The bottom of a frustrated band on an infinite decorated chain of three sites per cell

The operator cᵢ† puts a particle on site i. H is the sum of h over all shifts of the site numbers by multiples of 3. Enclose the lowest one-particle energy E₀ for
  (a) h = (c₁†c₃ − c₂†c₃ + c₂†c₄ + c₂†c₆ + c₃†c₅ + h.c.) + 2c₁†c₁ + 2c₂†c₂
  (b) h = (c₁†c₃ − c₂†c₃ − c₂†c₄ + c₂†c₆ − 2c₃†c₅ + h.c.)
  (c) h = (c₁†c₃ − c₂†c₃ − c₂†c₄ + c₂†c₆ − c₃†c₅ + h.c.) + 2c₁†c₁ + 2c₂†c₂ + 2c₃†c₃
  (d) h = (c₁†c₃ − c₂†c₃ − c₂†c₄ − c₂†c₆ − c₃†c₅ + h.c.)

Bounds, including intermediate ones, are rounded outwards (lower ones down, upper ones up). Percentages come from the rounded numbers as printed.

(a) For amplitudes that gain a phase z = exp(ik) per cell, H becomes
  [2, z⁻¹, 1]
  [z, 2, −1 + z + z⁻¹]
  [1, −1 + z⁻¹ + z, 0]
Making every hopping negative can only lower E₀, as replacing ψ by |ψ| shows. The least ratio Hψ/ψ of any positive ψ is then a lower bound (Barta). With all hoppings negative and z = 1, (3, 6, 8) goes to (−8, −15, −21), so E₀ ≥ −8/3 ≥ −2.67.

With the true signs, and x = cos k in [−1, 1], the leading minors of H + 2.2 are
  4.2
  16.64
  −12.8x² + 14.8x + 28.208 ≥ 0.608, least at x = −1
The last is never negative and the others are positive, so by Sylvester's criterion E₀ ≥ −2.2. But det(H + 2.1) = −12.4x² + 14.4x + 25.001 is −1.799 at x = −1, so a level lies below −2.1.

Hence −2.2 ≤ E₀ ≤ −2.1, a gap of 2.9% of the upper bound's depth below the spectrum's mean (at 4/3). Numerically (uncertified) E₀ ≈ −2.1755, so the upper bound has 76% of the slack.

(b) Now H(z) is
  [0, −z⁻¹, 1]
  [−z, 0, −1 + z − 2z⁻¹]
  [1, −1 + z⁻¹ − 2z, 0]
With all hoppings negative and z = 1, (1, 2, 2) goes to (−4, −9, −9), so E₀ ≥ −9/2 = −4.5.

With the true signs, the leading minors of H + 3.7 are
  3.7
  12.69
  37.6x² − 5.4x + 0.253 ≥ 0.0591, least at x ≈ 0.072
So E₀ ≥ −3.7. But det(H + 3.6) = 36.8x² − 5.2x − 2.544 is −2.696 at x = 0.1, so a level lies below −3.6.

Hence −3.7 ≤ E₀ ≤ −3.6, a gap of 2.8% of the upper bound's depth below the spectrum's mean (at 0). Numerically E₀ ≈ −3.6980, so the upper bound has 98% of the slack.

(c) Now H(z) is
  [2, −z⁻¹, 1]
  [−z, 2, −1 + z − z⁻¹]
  [1, −1 + z⁻¹ − z, 2]
With all hoppings negative and z = 1, (4, 7, 7) goes to (−6, −11, −11), so E₀ ≥ −11/7 ≥ −1.58.

With the true signs, the leading minors of H + 0.9 are
  2.9
  7.41
  15.6x² + 2x + 0.089 ≥ 0.0248, least at x ≈ −0.064
So E₀ ≥ −0.9. But det(H + 0.8) = 15.2x² + 2x − 1.648 is −1.696 at x = −0.1, so a level lies below −0.8.

Hence −0.9 ≤ E₀ ≤ −0.8, a gap of 3.6% of the upper bound's depth below the spectrum's mean (at 2). Numerically E₀ ≈ −0.8986, so the upper bound has 99% of the slack.

(d) Now H(z) is
  [0, −z⁻¹, 1]
  [−z, 0, −1 − z − z⁻¹]
  [1, −1 − z⁻¹ − z, 0]
With all hoppings negative and z = 1, (4, 7, 7) goes to (−14, −25, −25), so E₀ ≥ −25/7 ≥ −3.58.

With the true signs, the leading minors of H + 3 are
  3
  8
  −8x² − 10x + 18 ≥ 0, least at x = 1
So E₀ ≥ −3. The determinant reaches 0. The bounds meet, so E₀ = −3.